LiBe⁶⁺ at a bond length of 2, lowest δ state: a lower bound from the local energy, built term by term

An electron moves around two fixed nuclei on the z axis: A, of charge 4, at z = −1, and B, of charge 3, at z = 1. Its distances are a from A and b from B. E is the lowest level with angular momentum 2 about the z axis. In atomic units, without the constant Coulomb energy between A and B,
  H = −∇²/2 + V, with V = −4/a − 3/b.
A large variational calculation gives E ≈ −2.07621 (computed), and the continuum for this symmetry starts at 0. The task is to prove a lower bound without a basis set.

The configurations are |a − b| ≤ 2 ≤ a + b. Let c = (a² + b² − 4)/(2ab), the cosine of the angle between the directions to A and B. The lowest state is unique and has no nodes beyond those that its symmetry forces, so it is χ times a function of a and b, where χ = (x + iy)². As ∇²χ = 0, ∇²(χf) = χΔf, where Δf = ∇²f + 2∇χ·∇f/χ. Then
  |∇a|² = 1, |∇b|² = 1, ∇a·∇b = c, Δa = 6/a, Δb = 6/b.

The local energy of φ = χ exp(−S) is
  W = Hφ/φ = V + ΔS/2 − |∇S|²/2.
For any state ψ of this form, integration by parts gives ⟨ψ|H − W|ψ⟩ = ∫|∇ψ − ψ∇φ/φ|²/2 ≥ 0, so E ≥ inf W (Barta's inequality). Here S must be finite inside the region. It may have cusps, but no kink across a surface, which would add a delta function to W. W is concave in the coefficients of S, so optimizing them is a convex problem with one constraint for each configuration, and only a few constraints are active. Adding a multiple of f to S changes W at the rate Δf/2 − ∇S·∇f. It can raise the best bound by at most its coefficient times the sum of these rates, weighted by the active constraints' Lagrange multipliers. Limits are for ε → 0⁺. Where W diverges, the constraint is that its leading coefficient is not negative, and the rates are those of that coefficient. The rates use the printed coefficients. Multipliers and optimized values are only computed. The multipliers add up to 1, apart from those where W diverges, and negligible ones are left out. “Proved” means that W ≥ the bound, with its denominators cleared, was verified rigorously for all configurations by Bernstein subdivision. Proved bounds are rounded down, and the gaps and their percentages come from the bounds and E as printed.

Start with S = αa + βb, for which
  W = (3α − 4)/a + 3(β − 1)/b − α²/2 − β²/2 − αβc.
With β = 1 and α = 1.34, E ≥ −2.74 is proved, which leaves a gap of 0.66 to the computed E.
At the optimum, the active constraints are:
  (1) a = 2, b = 4 (on the axis, on the side of A): W = −α²/2 − αβ − β²/2 + 3α/2 + 3β/4 − 11/4, multiplier 1
  (2) a = 2 + ε, b = ε (at B): εW → 3β − 3, multiplier 0.53
  (3) a = ε, b = 2 + ε (at A): εW → 3α − 4, multiplier 0.28
Constraint (1) lies on a = b − 2, where
  W = 3(β − 1)/b − (α + β)²/2 + (3α − 4)/(b − 2).

Each new term comes from a scan of simple ones, with constants sized from the variational wave function. Every candidate in turn is added, with all the coefficients roughly optimized, and one is picked by how much of the gap it closes, with a penalty for a long Δf. The other candidates shown are sampled afterwards, favouring those that gain, but leaving out any that beat it or nearly tie. Pairs of the candidates shown are tried too, though some may be skipped. A pair is kept only if it looks clearly better than those tried that include the term picked and have no tiny coefficient. The search also tries dropping a term that it added earlier, or changing any constant in it. These tries are reported only when they are adopted.

Round 1. About 55 candidates are tried for a term γf, including these:
  f = a/(a + b), Δf = 6/(a(a + b)) − 2(4 + c)/(a + b)² − 6a/(b(a + b)²) + 4a(1 + c)/(a + b)³.
  f = (a − b)², Δf = 28 − 12a/b − 12b/a − 4c.
  f = (a − b)⁴, Δf = 24(a − b)³/a − 24(a − b)³/b + 24(1 − c)(a − b)².
One more from the sample is left out, because its weighted sum of rates is unreliable.
With all the coefficients optimized again:
  f | rates at (1), (2), (3) | weighted sum | best γ | bound
  a/(a + b) | −0.024, −1.5, 1.5 | −0.40 | no gain (meaning under about 1% of what is left to gain)
  (a − b)² | −3, −12, −12 | −13 | −0.077 | −2.11
  (a − b)⁴ | −24, −96, −96 | −100 | −0.020 | −2.20
Keep (a − b)², so that S = αa + βb + γ(a − b)².
With γ = −0.078, β = 0.75 and α = 1.14, E ≥ −2.107 is proved, which leaves a gap of 0.031.
At the optimum, the active constraints are:
  (1) a = 1.77, b = 2.38 (on the side of A): multiplier 0.9
  (2) a = 2.99, b = 1.15 (on the side of B): multiplier 0.1

Round 2. About 50 candidates are tried for a term δf, including these:
  f = ln(a + b), Δf = 6/(a(a + b)) + 6/(b(a + b)) − 2(1 + c)/(a + b)².
  f = ln(4 − a + b), Δf = −6/(a(4 − a + b)) + 6/(b(4 − a + b)) + 2(c − 1)/(4 − a + b)².
  f = 1/(a² + b²), Δf = −4(8 + 3a² + 3b²)/(a² + b²)³.
  f = ln(0.2 + (a − b)²), Δf = 12(a − b)/(a(0.2 + (a − b)²)) − 12(a − b)/(b(0.2 + (a − b)²)) + 4(1 − c)/(0.2 + (a − b)²) + 8(a − b)²(c − 1)/(0.2 + (a − b)²)².
  f = ln(20 + ab), Δf = −5(16 − 28a² − 28b² − a³b − ab³)/(ab(20 + ab)²).
  f = ln(2 + a + b), Δf = (2 + 5a + 5b)/(ab(2 + a + b)).
With all the coefficients optimized again:
  f | rates at (1), (2) | weighted sum | best δ | bound
  ln(a + b) | −0.094, −0.11 | −0.096 | −0.21 | −2.087
  ln(4 − a + b) | −0.060, 0.72 | 0.018 | 0.61 | −2.103
  1/(a² + b²) | 0.056, 0.070 | 0.057 | 0.11 | −2.100
  ln(0.2 + (a − b)²) | −0.85, −1.7 | −0.94 | −0.00085 | −2.106
  ln(20 + ab) | 0.013, 0.086 | 0.020 | 1.0 | −2.087
  ln(2 + a + b) | −0.043, −0.051 | −0.044 | −0.49 | −2.085
Keep ln(2 + a + b), so that S = αa + βb + γ(a − b)² + δ ln(2 + a + b).
With δ = −0.5, γ = −0.077, β = 0.827 and α = 1.215, E ≥ −2.0858 is proved, which leaves a gap of 0.0096.
At the optimum, the active constraints are:
  (1) a = 1.68, b = 2.28 (on the side of A): multiplier 0.85
  (2) a = 2.9, b = 1.05 (on the side of B): multiplier 0.09
  (3) a = 1/ε, b = 1/ε + 2 (far away, on the axis, on the side of A): W → −α²/2 − αβ − β²/2, multiplier 0.06

Round 3. About 40 candidates are tried for a term ηf, including these:
  f = 1/(a + b), Δf = −6/(a(a + b)²) − 6/(b(a + b)²) + 4(1 + c)/(a + b)³.
  f = ln(10 + b), Δf = 6/(b(10 + b)) − 1/(10 + b)².
  f = ln(4 − a + b).
  f = (a − b)⁶, Δf = 36(a − b)⁵/a − 36(a − b)⁵/b + 60(1 − c)(a − b)⁴.
  f = ln(2 + b), Δf = 6/(b(2 + b)) − 1/(2 + b)².
  f = (a − b)³, Δf = −18a²/b + 66a + 18b²/a − 66b − 12ac + 12bc.
With all the coefficients optimized again:
  f | rates at (1), (2), (3) | weighted sum | best η | bound
  1/(a + b) | 0.034, 0.041, 0 | 0.033 | 0.065 | −2.0834
  ln(10 + b) | −0.0014, 0.092, 0 | 0.0071 | 0.29 | −2.0841
  ln(4 − a + b) | −0.065, 0.82, 0 | 0.019 | 0.58 | −2.0817
  (a − b)⁶ | 1.8, −200, 0 | −16 | −0.000090 | −2.0850
  ln(2 + b) | −0.022, 0.29, 0 | 0.0074 | 0.047 | −2.0852
  (a − b)³ | −1.5, −17, 0 | −2.8 | −0.0033 | −2.0804
Keep (a − b)³, so that S = αa + βb + γ(a − b)² + δ ln(2 + a + b) + η(a − b)³.
With η = −0.0033, δ = −0.5, γ = −0.076, β = 0.8264 and α = 1.213, E ≥ −2.0806 is proved, which leaves a gap of 0.0044.
At the optimum, the active constraints are:
  (1) a = 1.49, b = 2.46 (on the side of A): multiplier 0.5
  (2) a = 2.29, b = 1.66 (on the side of B): multiplier 0.44
  (3) a = 1/ε, b = 1/ε + 2 (far away, on the axis, on the side of A): W → −α²/2 − αβ − β²/2, multiplier 0.06

Round 4. Try other constants in the term ln(2 + a + b), written as ln(k + a + b):
  k = 0.3: −2.0805
  k = 1: −2.0780
  k = 5: −2.0873
  k = 10: −2.0923
Keep k = 1, so that S = αa + βb + γ(a − b)² + δ ln(1 + a + b) + η(a − b)³.
With η = −0.0033, δ = −0.39, γ = −0.0756, β = 0.8202 and α = 1.2073, E ≥ −2.07804 is proved, which leaves a gap of 0.0018.
At the optimum, the active constraints are:
  (1) a = 1.76, b = 2.73 (on the side of A): multiplier 0.66
  (2) a = 2.57, b = 1.93 (on the side of B): multiplier 0.29
  (3) a = 1.315, b = 0.685 (between A and B, on the side of B): multiplier 0.05
Constraint (3) lies on a = 1 + 0.5ℓ, b = 1 − 0.5ℓ for some ℓ, where
  W = 4γ + 12ηℓ + 2(3α + δ − 4)/(2 + ℓ) + 12γℓ/(2 + ℓ) + 18ηℓ²/(2 + ℓ) + 2(3β + δ − 3)/(2 − ℓ) − 12γℓ/(2 − ℓ) − 18ηℓ²/(2 − ℓ) − (α − β + 4γℓ + 6ηℓ²)²/2.

Round 5. About 40 candidates are tried for a term ζf, including these:
  f = 1/(a² + b²).
  f = ln(1 + b), Δf = 6/(b(1 + b)) − 1/(1 + b)².
  f = (a − b)⁴.
  f = ab/(2 + a + b), Δf = −2(4 − 7a² + 2ab − 7b² − 3a³ − 3b³)/(ab(2 + a + b)²).
With all the coefficients optimized again:
  f | rates at (1), (2), (3) | weighted sum | best ζ | bound
  1/(a² + b²) | 0.059, 0.060, −2.7 | −0.079 | −0.019 | −2.07764
  ln(1 + b) | −0.138, −0.0434, 2.54 | 0.023 | no gain
  (a − b)⁴ | 2.2, 1.3, 7.0 | 2.2 | 0.00040 | −2.07728
  ab/(2 + a + b) | −0.0707, −0.0788, 1.24 | −0.0075 | no gain
Keep (a − b)⁴, so that S = αa + βb + γ(a − b)² + δ ln(1 + a + b) + η(a − b)³ + ζ(a − b)⁴.
With ζ = 0.0004, η = −0.0027, δ = −0.39, γ = −0.0752, β = 0.8189 and α = 1.2078, E ≥ −2.07734 is proved, which leaves a gap of 0.0011.
At the optimum, the active constraints are:
  (1) a = 1.91, b = 2.58 (on the side of A): multiplier 0.554
  (2) a = 2.67, b = 1.83 (on the side of B): multiplier 0.36
  (3) a = 0.65, b = 1.35 (between A and B, on the side of A): multiplier 0.04
  (4) a = 1.2, b = 3.2 (on the axis, on the side of A): multiplier 0.04
  (5) a = 1.42, b = 0.58 (between A and B, on the side of B): multiplier 0.006
  (6) a = ε, b = 2 + ε (at A): εW → 3α − 12γ + δ − 96ζ + 36η − 4, multiplier 0.00018

Round 6. About 35 candidates are tried for a term κf, including these:
  f = 1/(a + b).
  f = (a − b)⁶.
  f = ln(10 + b).
  f = ln(2 + b).
With all the coefficients optimized again:
  f | rates at (1), (2), (3), (4), (5), (6) | weighted sum | best κ | bound
  1/(a + b) | 0.054, 0.055, −1.7, 0.064, −1.8, −0.75 | −0.027 | −0.027 | −2.07657
  (a − b)⁶ | 2.0, 3.6, 13, −300, 22, −580 | −9.0 | −0.000031 | −2.07709
  ln(10 + b) | −0.025, 0.0043, 0.24, −0.074, 0.50, 0 | −0.0027 | no gain
  ln(2 + b) | −0.084, −0.0097, 0.80, −0.20, 2.0, 0 | −0.014 | no gain
Keep 1/(a + b), so that S = αa + βb + γ(a − b)² + δ ln(1 + a + b) + η(a − b)³ + ζ(a − b)⁴ + κ/(a + b).
With κ = −0.027, ζ = 0.0004, η = −0.0027, δ = −0.422, γ = −0.07516, β = 0.8235 and α = 1.21243, E ≥ −2.07659 is proved, which leaves a gap of 0.00038.

In all, S = 1.21243a + 0.8235b − 0.07516(a − b)² − 0.422 ln(1 + a + b) − 0.0027(a − b)³ + 0.0004(a − b)⁴ − 0.027/(a + b)
gives E ≥ −2.07659. The gap is 0.057% of the first one, and 0.018% of the binding energy. Optimized, all the terms give −2.07657, and leaving out one that was added earlier would give:
  without (a − b)²: −2.181
  without ln(1 + a + b): −2.0878
  without (a − b)³: −2.0821
  without (a − b)⁴: −2.07730